Thermal magnetization of the spin-½ anisotropic XY ferromagnet in a field on the two-leg ladder at T = 12

The infinite two-leg ladder has sites A and B in each cell (x). The bonds are A–A(1), A–B, B–B(1) and their translates, where a bare letter means cell 0. Each site has Pauli matrices X, Y, Z, and H is the sum of −2 XᵢXⱼ − YᵢYⱼ over bonds and −Zᵢ over sites. Bound ⟨Z₁⟩, where spin 1 is on A, in any equilibrium state at temperature T = 12 that has all of H's symmetries.

Bounds are rounded outwards (lower ones down, upper ones up), unless marked "about". Gaps come from the printed numbers.

In equilibrium no local operator a can lower the free energy, which gives the energy–entropy balance ⟨a†[H,a]⟩/T ≥ ⟨a†a⟩ ln(⟨a†a⟩/⟨aa†⟩). The right side is convex, and so at least its tangent (1 + t)⟨a†a⟩ − c⟨aa†⟩ whenever c ≥ eᵗ.

Number the nearby sites 2 = A(1), 3 = A(−1), 4 = B, 5 = A(2), 6 = B(1). Then [H, X₁] = 2iZ₁Y₂ + 2iZ₁Y₃ + 2iZ₁Y₄ − 2iY₁ and [H, Z₁] = 4iY₁X₂ + 4iY₁X₃ − 2iX₁Y₂ − 2iX₁Y₃ + 4iY₁X₄ − 2iX₁Y₄, and so on. Symmetry, with complex conjugation, reduces the averages needed below to m₁ = ⟨Z₁⟩, m₂ = ⟨X₁X₂⟩, m₃ = ⟨Y₁Y₂⟩, m₄ = ⟨Y₁Y₄⟩ and m₅ = ⟨X₁X₄⟩. Each inequality is scaled to whole numbers.

For a lower bound:
a = X₂ + iY₂ has ⟨a†a⟩ = 2 − 2m₁, ⟨aa†⟩ = 2 + 2m₁ and ⟨a†[H,a]⟩ = −4 + 4m₁ + 8m₂ + 4m₃ + 2m₄ + 4m₅, and with t = 1/2, c = 5/3 gives 40m₁ + 4m₂ + 2m₃ + m₄ + 2m₅ ≥ 0.
As no m exceeds 1 in size, m₁ ≥ −9/40, about −0.225.

For an upper bound:
a = X₂ − iY₂ has ⟨a†a⟩ = 2 + 2m₁, ⟨aa†⟩ = 2 − 2m₁ and ⟨a†[H,a]⟩ = 4 + 4m₁ + 8m₂ + 4m₃ + 2m₄ + 4m₅, and with t = 1/2, c = 5/3 gives 4 − 36m₁ + 4m₂ + 2m₃ + m₄ + 2m₅ ≥ 0.
As no m exceeds 1 in size, m₁ ≤ 13/36, about 0.361.

Imposing this for every a on k connected sites, at 12 equally spaced t up to ±0.6875, with stationarity and positive density matrices on k + 1 sites, is a semidefinite program. Gaps are relative to a 14-site cluster's uncertified 0.079.
k | shapes of k sites | unknown averages | m₁ ≥ | m₁ ≤ | gap | time
1 | 1 | 7 | −0.168 | 0.280 | 567% | 0.4 s
2 | 2 | 25 | 0.031 | 0.132 | 128% | 0.3 s
3 | 2 | 135 | 0.046 | 0.113 | 85% | 3 s

At k = 3, the range is [−0.966, 0.966] without the balance inequalities, [0.043, 0.186] with only the negative t, [0.043, 0.113] with only the positive t, and [0.045, 0.114] with four t up to ±0.5625. Leaving out stationarity gives [0.045, 0.114]. At other temperatures, with the t spaced to suit, it is [0.018, 0.023] at T = 48, [0.033, 0.050] at T = 24, [0.017, 0.250] at T = 6 and [−0.069, 0.418] at T = 3.